How much do the electrons of Ni⁷⁺ repel?

Ni⁷⁺ (scandium-like nickel) has 21 electrons and a fixed nucleus, with H = Σᵢ(−½∇ᵢ² − 28/rᵢ) + W (continuum, nonrelativistic, atomic units), where W sums 1/rᵢⱼ over 210 pairs. Bound ⟨W⟩ and ⟨Σ1/rᵢ⟩ in an exact ground state, of energy E.

Bounds are rounded outwards (lower ones down, upper ones up). The gap and percentages come from the printed numbers.

The Hartree–Fock determinant [Ar] 3d³ ⁴F gives E ≤ −1491.3. So for any number t, a lower bound L on H + tW gives, in the ground state, t⟨W⟩ ≥ L − E ≥ L + 1491.3. Smearing the 21 electrons to Gaussians of width s lowers their repulsion, and their difference from a screening charge (charges q shaped like exp(−r²/a²)) has a positive Coulomb energy. Dropping that square gives Onsager's inequality W ≥ Σᵢu(rᵢ) − D, with u(r) = maxₛ[Σq erf(r/√(a² + s²))/r − 1/(√(2π)s)] and D = ΣΣqq′/√(π(a² + a′²)). That leaves independent electrons, whose lowest levels we add up. At t = 0, (q, a) = (1.7, 0.054), (5.9, 0.16), (6.2, 0.42), (7.2, 0.74) gives D ≤ 500.68 (the unrounded sum of self-energies near 21.4, 86.8, 36.5, 27.9 and cross terms near 67.0, 28.1, 18.6, 91.8, 63.3, 59.2). At a few radii, with one term for each Gaussian and the smeared electron's self-energy last, adding the terms as rounded:

r | best s | u(r) | screened charge 28 − ru
0.05 | 0.043 | 23.6 + 39.0 + 16.5 + 10.9 − 9.3 = 80.7 | 24.0
0.1 | 0.060 | 15.6 + 34.9 + 16.2 + 10.9 − 6.6 = 71.0 | 20.9
0.2 | 0.095 | 8.4 + 25.7 + 15.2 + 10.6 − 4.2 = 55.7 | 16.9
0.5 | 0.21 | 3.40 + 11.71 + 10.76 + 9.25 − 1.90 = 33.22 | 11.4
1 | 0.41 | 1.70 + 5.89 + 6.10 + 6.52 − 0.97 = 19.24 | 8.8
2 | 0.92 | 0.85 + 2.94 + 3.08 + 3.54 − 0.43 = 9.98 | 8.0

Lower bounds on the filled levels of −½∇² − 28/r + u are 1s² −312.31, 2s² −43.73, 2p⁶ −39.56, 3s² −10.19, 3p⁶ −8.81, 3d³ −6.38, so E ≥ −1041.82 − 500.68 ≥ −1542.5. That gap, 51.2 or 3.4% of the upper bound's size, gets divided by t, so t can't be small, while a large t distorts the atom.

The ground state's kinetic energy is |E| (virial theorem), so rescaling it gives the sharper 2|E| − t⟨W⟩ ≤ 2√(|E||L|). As |E| − √(|E||L|) grows with |E| here, 1491.3 may stand for |E|. The table shows both versions.

t | L | ⟨W⟩, plain | ⟨W⟩, rescaled
−1 | −2047.2 | ≤ 556 | ≤ 512
−0.95 | −2018.4 | ≤ 555 | ≤ 513
−0.7 | −1879.8 | ≤ 555 | ≤ 523
−0.5 | −1775.6 | ≤ 569 | ≤ 544
−0.2 | −1630.9 | ≤ 698 | ≤ 683
0.15 | −1480.8 | ≥ 70 | ≥ 70
0.3 | −1423.5 | ≥ 226 | ≥ 228
0.5 | −1356.4 | ≥ 269 | ≥ 276
0.7 | −1300.3 | ≥ 272 | ≥ 282
1 | −1228.2 | ≥ 263 | ≥ 275
1.5 | −1139.3 | ≥ 234 | ≥ 250

At t = −1, the repulsion is gone, and L = −28²(2/2 + 8/8 + 11/18). Hence ⟨W⟩ ≤ 2(1491.3 − √(1491.3 × 2047.2))/(−1) ≤ 512.

At t = 0.7, with u and D multiplied by 1.7, (q, a) = (1.9, 0.058), (6.3, 0.19), (4.6, 0.54), (5.5, 1.3) gives 1.7D ≤ 570.28 (the unrounded sum of self-energies near 42.2, 142, 26.6, 15.8 and cross terms near 116, 30.9, 15.4, 97.1, 50.6, 34.5) and, per electron, the lower bounds 1s² −280.88, 2s² −25.05, 2p⁶ −19.38, 3s² −0.88, 9 at the edge of the continuum −0.01, so H + tW ≥ −729.99 − 570.28 ≥ −1300.3. Hence ⟨W⟩ ≥ 2(1491.3 − √(1491.3 × 1300.3))/0.7 ≥ 282.

So 282 ≤ ⟨W⟩ ≤ 512, around the determinant's 460. The width is 50% of that value and 4.5 times the energy gap, and rescaling removed 19% of the plain interval. The virial theorem also gives 28⟨Σ1/rᵢ⟩ = ⟨W⟩ + 2|E|, so ⟨Σ1/rᵢ⟩ is between (282 + 2982.6)/28 ≥ 116.5 and (512 + 3085.0)/28 ≤ 128.5. The determinant has 2 × 27.52 + 2 × 5.98 + 6 × 5.92 + 2 × 2.00 + 6 × 1.89 + 3 × 1.71 ≈ 123.0, subshell by subshell. The ratio of repulsion to nuclear attraction, ⟨W⟩/(⟨W⟩ + 2|E|), lies between 0.083 and 0.147.